Exactly solvable pieces for the SU(3) Heisenberg model on the bilayer square lattice, J = (1, 1)

SU(3) spins, each with three colours, sit on the infinite bilayer square lattice. Its 2D cell has two sites (A1, A2), and A1(1,0) is A1 shifted by (1,0) cells. Each cell's five bonds form two symmetry classes:
class 1, J₁ = 1: A1–A1(1,0), A1–A1(0,1), A2–A2(1,0), A2–A2(0,1) (in a layer, making separate nets)
class 2, J₂ = 1: A1–A2 (rungs, making dimers)
H = Σ J Pᵢⱼ counts each bond once, and Pᵢⱼ swaps two sites' colours. Bound the ground-state energy per site, e.

Decimal bounds are rounded outwards (lower ones down, upper ones up). Gaps and percentages come from the printed numbers.

Let pₖ be the mean of ⟨P⟩ over class k. The classes have 2 and 1/2 bonds per site, so e = 2p₁ + (1/2)p₂. An operator inequality on a small piece, averaged over its symmetry copies, constrains p₁ and p₂ in any state. Minimizing e under such constraints gives a lower bound. A piece's sites are numbered as listed. The sum C of all swaps within a set equals Σ (column − row) over the boxes of its Young diagram, which has at most three rows, and subsets' diagrams combine by the Littlewood–Richardson rule. Diagrams are given by row lengths, in the order of the C terms.

Single bonds allow −1 ≤ p₁, p₂ ≤ 1, so e ≥ −5/2, with the optimum p = (−1, −1).

Stars.
(a) On the five-arm star {A1, A2, A1(1,0), A1(−1,0), A1(0,1), A1(0,−1)}, P₁₂+P₁₃+P₁₄+P₁₅+P₁₆ = C(1…6) − C(2…6) has minimum −2, at [3,2,1] [3,2] (C = 0, 2) and [4,1,1] [4,1] (C = 3, 5), and next −1, for example at [2³] [2,2,1] (C = −3, −2). Its bonds 1–3, 1–4, 1–5, 1–6 (class 1) and 1–2 (class 2) give 4p₁ + p₂ ≥ −2, which the last optimum's −5 violates.
By (a), e = (1/2)(4p₁ + p₂) ≥ −1, now at p = (−1/4, −1).

Complete multipartite pieces.
(b) On the square {A1, A2(1,0), A2, A1(1,0)} (opposite corners first), P₁₃+P₁₄+P₂₃+P₂₄ = C(1…4) − C(3,4) − C(1,2) has minimum −2, at [2,1,1] [2] [1,1] (C = −2, 1, −1) and [2,2] [2] [2] (C = 0, 1, 1), up to swapping like groups of sites, and next 0, for example at [2,1,1] [1,1] [1,1] (C = −2, −1, −1). Its bonds 1–4, 2–3 (class 1) and 1–3, 2–4 (class 2) give 2p₁ + 2p₂ ≥ −2, which the last optimum's −5/2 violates.
They gain nothing, as p = (−1/3, −2/3) has the same energy and satisfies the earlier ones and both inequalities kept for these pieces. The other is 4p₁ ≥ −2, from equal weights on the square {A1, A1(1,1), A1(1,0), A1(0,1)} (opposite corners first).

Trial states give upper bounds.
A group of n sites, antisymmetrized in n colours, has P = −1 inside. Between groups of n and m sites with s colours in common, ⟨P⟩ = s/(nm).
Colour {A1} with 1, {A2, A2(1,0)} with 2,3, {A1(0,1), A1(0,2)} with 2,3 and {A2(0,1)} with 1, and repeat by (1,1) and (1,−2). Then p₁ = (2 × (−1) + 8 × 0 + 2 × 1/2)/12 = −1/12 and p₂ = (2 × 0 + 1/2)/3 = 1/6, so e ≤ −1/12 < −0.0833.
Colour {A1, A1(0,1), A2(0,1)} with 1,2,3 and {A2, A1(0,−1), A2(0,−1)} with 1,2,3, and repeat by (1,0) and (0,3). Then p₁ = (2 × (−1) + 10 × 1/3)/12 = 1/9 and p₂ = (2 × (−1) + 1/3)/3 = −5/9, so e ≤ −1/18 < −0.0555.
Random colours have e = 5/6, and the first state gains 11/12 on that.

Each row keeps the pieces above it, except in the last column. Gaps run from the exact fractions above to the −1/12 of the first state, relative to that gain.
pieces added | inequalities kept for these pieces (the strongest for each left side) | e ≥ | gap | e ≥ from these and single bonds
single bonds | 4 | −2.5000 | 264% | −2.5000
stars | 5 | −1.0000 | 100% | −1.0000
complete multipartite pieces | 2 | −1.0000 | 100% | −1.2500
The last column also rests on:
  for complete multipartite pieces, e = (1/4)(2p₁ + 2p₂) + (3/8)(4p₁) ≥ −1/2 − 3/4 = −5/4
Of the inequalities kept in all rows together, four aren't printed above, as no bound in the table needs them.

So −1.0000 ≤ e ≤ −0.0833. With e ≤ −1/12, single bonds and the lettered inequalities force −0.750 ≤ p₁ ≤ 0.209.

Varying J₂ alone also uses:
  4p₁ ≥ −2, from equal weights on the four-arm star {A1, A1(1,0), A1(−1,0), A1(0,1), A1(0,−1)}
The bound is then a broken line:
J₂ | optimal p | e ≥
0 to 1 | (−1/2, 0) | −1
1 to 2 | (−1/3, −2/3) | −2/3 − (1/3)J₂